Delsarte–Yudin and Cohn–Woo three-point bounds for 10 particles on the sphere S³ with the Yukawa repulsion exp(−3r)/r

N = 10 classical particles lie on the unit sphere in ℝ⁴, and r is the chord between two. The energy E sums exp(−3r)/r over all 45 pairs, and E₀ is its minimum.

Bounds are rounded outwards (lower ones down, upper ones up). The percentages that pairs and triples leave or close come from the printed bounds.

Write exp(−3r)/r as f(t), with t = x·y = 1 − r²/2. The zonal polynomials of S³ are P₁ = t, P₂ = (4t² − 1)/3, P₃ = 2t³ − t, P₄ = (16t⁴ − 12t² + 1)/5, … By the addition theorem, each structure factor S_k = 1 + (1/5) Σ_pairs P_k(t) is a sum of squares. For h = Σ c_k P_k,
E = 50 c₀ − 5 h(1) + Σ_pairs (f − h) + 5 Σ_(k≥1) c_k S_k,
so E₀ ≥ 50 c₀ − 5 h(1) if h ≤ f and c₁, c₂, … ≥ 0.

Where should h touch f? The uniform moments are ⟨t^j⟩ = 0, 1/4, 0, 1/8, … If S₁ to S_m vanished, a particle's 9 partners would have Σ t^j = 10⟨t^j⟩ − 1 = −1, 3/2, −1, 1/4, … up to j = m. Rule m, the Gauss or Radau quadrature for these sums, puts w partners at each root t of a polynomial. As f's derivatives are nonnegative, its Hermite interpolant there is an h ≤ f. Each has c_k ≥ 0, and proves E₀ ≥ 5 Σ w f. The last column is the rule's own 1 + Σ w P_(m+1)(t), which no real configuration can make negative. All entries are calculated from the unrounded t and w.
m | polynomial | t (w) | f(t) | lower bound | S_(m+1)
1 | 9t + 1 | −1/9 (9) | 0.007663 | 0.344 | −1.9
2 | (t + 1)(16t − 1) | −1 (1.47), 1/16 (7.53) | 0.001239, 0.01201 | 0.4611 | −0.94
3 | 10t² + 6t − 1 | −0.736 (2.55), 0.136 (6.45) | 0.002005, 0.01474 | 0.5008 | 1.6
At m = 4, the rule has a root outside (−1, 1). Rule 3 has S₅ = 2.4, S₆ = −0.011, S₇ = 0.43, S₈ = 1.4, S₉ = 1.3. Imposing S_k ≥ 0 up to k = 16 gives 0.5008.

For an explicit h of degree 3, round the nodes to −0.7, −0.7, 0.1, 0.1 (doubled where h is tangent). Calculated unrounded and shown to 5 decimals, f's divided differences are
order 0: 0.00215, 0.00215, 0.01332, 0.01332
order 1: 0.00412, 0.01396, 0.03717
order 2: 0.01229, 0.02901
order 3: 0.0209
h = 0.00215 + 0.00412(t + 0.7) + 0.01229(t + 0.7)² + 0.0209(t + 0.7)²(t − 0.1)
= 0.01003 + 0.02865t + 0.03946t² + 0.0209t³
= 0.0199 + 0.0391 P₁ + 0.0296 P₂ + 0.01045 P₃.
Here f − h = (t + 0.7)²(t − 0.1)² f⁽⁴⁾(ξ)/24 ≥ 0, h(1) = 0.09905 and E₀ ≥ 0.499.

Could real particles follow rule 3? Call its shells A, B. The polynomials ℓ_a = Σ ℓ_ak P_k that are 1 on shell a and 0 on the others are 0.1559 − 1.1471 P₁, 0.8441 + 1.1471 P₁. Sums of their products would be uniform averages, so a pair in shell c, at t, would carry 10 Σ ℓ_ak ℓ_bk P_k(t)/n_k − ℓ_a(1)δ_bc − ℓ_b(1)δ_ac triangles with the other sides a and b, where n_k = 1, 4 counts harmonics. The table uses the unrounded t and ℓ.
ab on c | Gram determinant | count
AA on A | −1.422 | −0.195
AB on A | 0.046 | 1.745
BB on A | 0.394 | 4.705
AA on B | 0.046 | 0.69
AB on B | 0.394 | 1.86
BB on B | 0.95 | 3.59
The count is negative for AA on A. About one particle, each of its B partners would see others at azimuthal cosines −0.769 (×1.86), 0.12 (×3.59), so (from the unrounded values) their structure factors on S² would start 0, 0, 0.4, 1.57, 2.53, −0.41, first negative at k = 6.

For three distinct particles x, y, z let u = x·y, v = x·z, p = y·z − uv and q = (1 − u²)(1 − v²). The zonal polynomials of the azimuths about x become Q₀ = 1, Q₁ = p, Q₂ = (3p² − q)/2, Q₃ = (5p³ − 3pq)/2, Q₄ = (35p⁴ − 30p²q + 3q²)/8, Q₅ = (63p⁵ − 70p³q + 15pq²)/8, … Averaged over triples, M_k[i, j] = 8⟨u^i v^j Q_k⟩ + ⟨u^(i+j) (1 − u²)^k⟩ is positive semidefinite, by the same addition theorem, and the Gram determinant requires q ≥ p². A semidefinite program adds this up to total degree D, and interval arithmetic verifies its bound.
D | moments | nearest shells t (w) with w > 0.06, uncertified | lower bound | seconds
6 | 22 | −1 (0.4), −0.68 (2.1), −0.04 (2), 0.19 (4.6) | 0.50915 | 0.3
8 | 40 | −0.72 (2.4), −0.28 (0.6), 0.09 (2.6), 0.21 (3.4) | 0.517109 | 0.3
10 | 66 | −0.67 (3), 0.17 (6) | 0.517610524 | 2.1

The best of 1000 numerical descents has, numerically, the same distances around every particle. Its pairs lie at t = −2/3 (×15), 1/6 (×30), where f = 0.002290, 0.01611. Its verified energy gives 0.517610524 ≤ E₀ ≤ 0.517610525. Pairs alone leave 3.2% of the upper bound. Triples close 49.7% of that at D = 6, 97.0% at D = 8 and over 99.9% at D = 10, leaving under 10⁻⁵%.

At D = 8 the gain over pairs (uncertified) falls to 90% without M₀, 42% without M₁ and 80% without M₂. It stays above 95% without any one of q ≥ p², M₃ and M₄. At D = 10, no pair's slack can exceed the gap, so interval bounds on it show that a ground state has every r in [1.289, 1.293] or [1.824, 1.827].